A donor in an oblate valley

The masses along x, y and z are 1, 1 and 0.2. In effective atomic units H = ½p_x² + ½p_y² + 2.5p_z² − 1/r. Enclose E, the second level with L_z = m = 2 and even parity under z → −z, in the 3D continuum.

Bounds are rounded outwards (lower ones down, upper ones up). Gaps and percentages come from the printed numbers.

Lowering every inverse mass to 1 leaves a Coulomb level with n = 4, so E ≥ −1/(2·1·4²) ≥ −0.03125.

To prove E ≥ ε, show that H − ε has at most one negative eigenvalue. For a share t of the kinetic energy, write H − ε = [t(p² + λ²)/2 − 1/r] + W. The bracket is diagonal in the Sturmians, which are Coulomb functions with the common exponent λ and ⟨1/r⟩ = 1. Its entries are tλn − 1, with n = radial nodes + ℓ + 1, so only the first few are negative. W is a sum of squares ‖Xψ‖². Projecting each Xψ on a few Sturmians can only lower it, and leaves a finite matrix (Bazley–Fox).

Take t = 1, λ = 0.23 and ε = −0.02646, so that W = 2p_z² + 0.00001. Drop the last term, which is positive. Let c₁ to c₁₂ be ψ's coefficients on (nℓ) = 3d, 4d, 5d, 5g, 6d, 6g, 7d, 7g, 7i, 8d, 8g, 8i. The bracket is nonnegative on all others, and on these it gives
  −0.31c₁² − 0.08c₂² + 0.15c₃² + 0.15c₄² + 0.38c₅² + 0.38c₆² + 0.61c₇² + 0.61c₈² + 0.61c₉² + 0.84c₁₀² + 0.84c₁₁² + 0.84c₁₂².
Projected on n ≤ 7, the term in p_z² adds
  0.1965(c₁ + (23√6/141)c₂ − 0.02321c₃ − 1.474c₄ − (4√14/329)c₅ − 0.5595c₆ − (√14/47)c₇ − 0.2783c₈ − (5√7/329)c₁₀ − 0.1193c₁₁)²
  + 0.2251(c₂ + (3√14/23)c₃ + (√42/69)c₄ − (4√21/161)c₅ − 1.400c₆ − (√21/23)c₇ − (√2310/69)c₈ − (5√42/322)c₁₀ − 0.2985c₁₁)²
  + 0.2400(c₃ + (√3/9)c₄ + (5√6/28)c₅ + (√30/42)c₆ − (√6/6)c₇ − (√165/9)c₈ − (5√3/42)c₁₀ − (√165/21)c₁₁)²
  + 0.4816(c₄ + (3√10/35)c₆ − (√55/55)c₈ − 1.223c₉ − (3√55/385)c₁₁ − 0.3269c₁₂)²
  + 0.2112(c₅ + (2√5/15)c₆ − (√2/3)c₁₀ − (2√110/15)c₁₁)²
  + 0.4600(c₆ − (√22/22)c₁₁ − (4√11/11)c₁₂)².
The sum has the diagonal −0.114, 0.176, 0.444, 1.07, 0.640, 1.40, 0.660, 1.23, 1.33, 0.900, 1.39, 1.56. Eliminating c₁₂ down to c₁ gives the pivots 1.56, 1.38, 0.877, 1.31, 1.17, 0.634, 1.12, 0.530, 0.777, 0.281, 0.043, −0.236. With only one negative pivot, E ≥ −0.02646.

Now every square is projected on n ≤ N + 1 and ℓ ≤ max ℓ + 1. The upper bound is Rayleigh–Ritz's on n ≤ N, with its own λ, and both are checked in interval arithmetic.
N | max ℓ | functions | λ | t | lower | upper | gap/binding | seconds, given λ
4 | 3 | 2 | 0.25 | 0.85 | −0.0267 | −0.0197 | 0.29 | 0.06
5 | 4 | 4 | 0.2 | 0.99997 | −0.0263 | −0.0206 | 0.24 | 0.04
7 | 6 | 9 | 0.25 | 0.77 | −0.02432 | −0.02315 | 0.049 | 0.05
9 | 8 | 16 | 0.3 | 0.53 | −0.02387 | −0.02363 | 0.010 | 0.05
12 | 11 | 30 | 0.3 | 0.52 | −0.0237603 | −0.0237440 | 6.9e-4 | 0.07
16 | 12 | 54 | 0.3 | 0.52 | −0.0237534 | −0.02375141 | 8.4e-5 | 0.08
22 | 14 | 98 | 0.4 | 0.29 | −0.023752283 | −0.02375210 | 7.7e-6 | 0.09
30 | 17 | 168 | 0.4 | 0.29 | −0.023752215 | −0.023752194 | 8.8e-7 | 0.2
The binding energy obeys 0.023752194 ≤ −E ≤ 0.023752215, and relative gaps use its lower end. The earlier lower bounds fall short of the best upper one by 32% (heaviest mass) and 11% (the worked projection).

At N = 16 and ε = −0.0237534, W = 0.24(p_x² + p_y²) + 2.24p_z² + 0.0003534. Without the term in p_x² + p_y², the bound is −0.040; without p_z², the bound is −0.035.

Keeping only the lowest angular momenta, at N = 16 and the same λ, with t searched afresh:
max ℓ | its weight in ψ at N = 30 (uncertified) | lower | upper
2 | 0.9140 | −0.0272 | −0.0198
4 | 0.0752 | −0.02445 | −0.02298
6 | 0.0093 | −0.02387 | −0.02361
8 | 0.0013 | −0.023770 | −0.023728
10 | 1.9e-4 | −0.0237554 | −0.0237483

The best Ritz function's moments (uncertified) are ⟨1/r⟩ ≈ 0.0475, ⟨x² + y²⟩ ≈ 653, ⟨z²⟩ ≈ 217, ⟨p_x² + p_y²⟩ ≈ 0.0377 and ⟨p_z²⟩ ≈ 0.00197.

Other levels, bounded the same way:
sector | level | lower | upper | level − E ≥ | ≤
m = 0, even in z | 1 | −0.269355 | −0.269334 | −0.245603 | −0.245581
m = 0, odd in z | 1 | −0.042784 | −0.042782 | −0.019032 | −0.019029
m = 1, even in z | 1 | −0.083655 | −0.083650 | −0.059903 | −0.059897
m = 2, even in z | 1 | −0.041162 | −0.041161 | −0.017410 | −0.017408

Varying the mass along z:
mass along z | binding at least | at most
0.06 | 0.017747 | 0.017749
0.14 | 0.021982 | 0.021984
0.2 | 0.023752 | 0.023753
0.28 | 0.025391 | 0.025392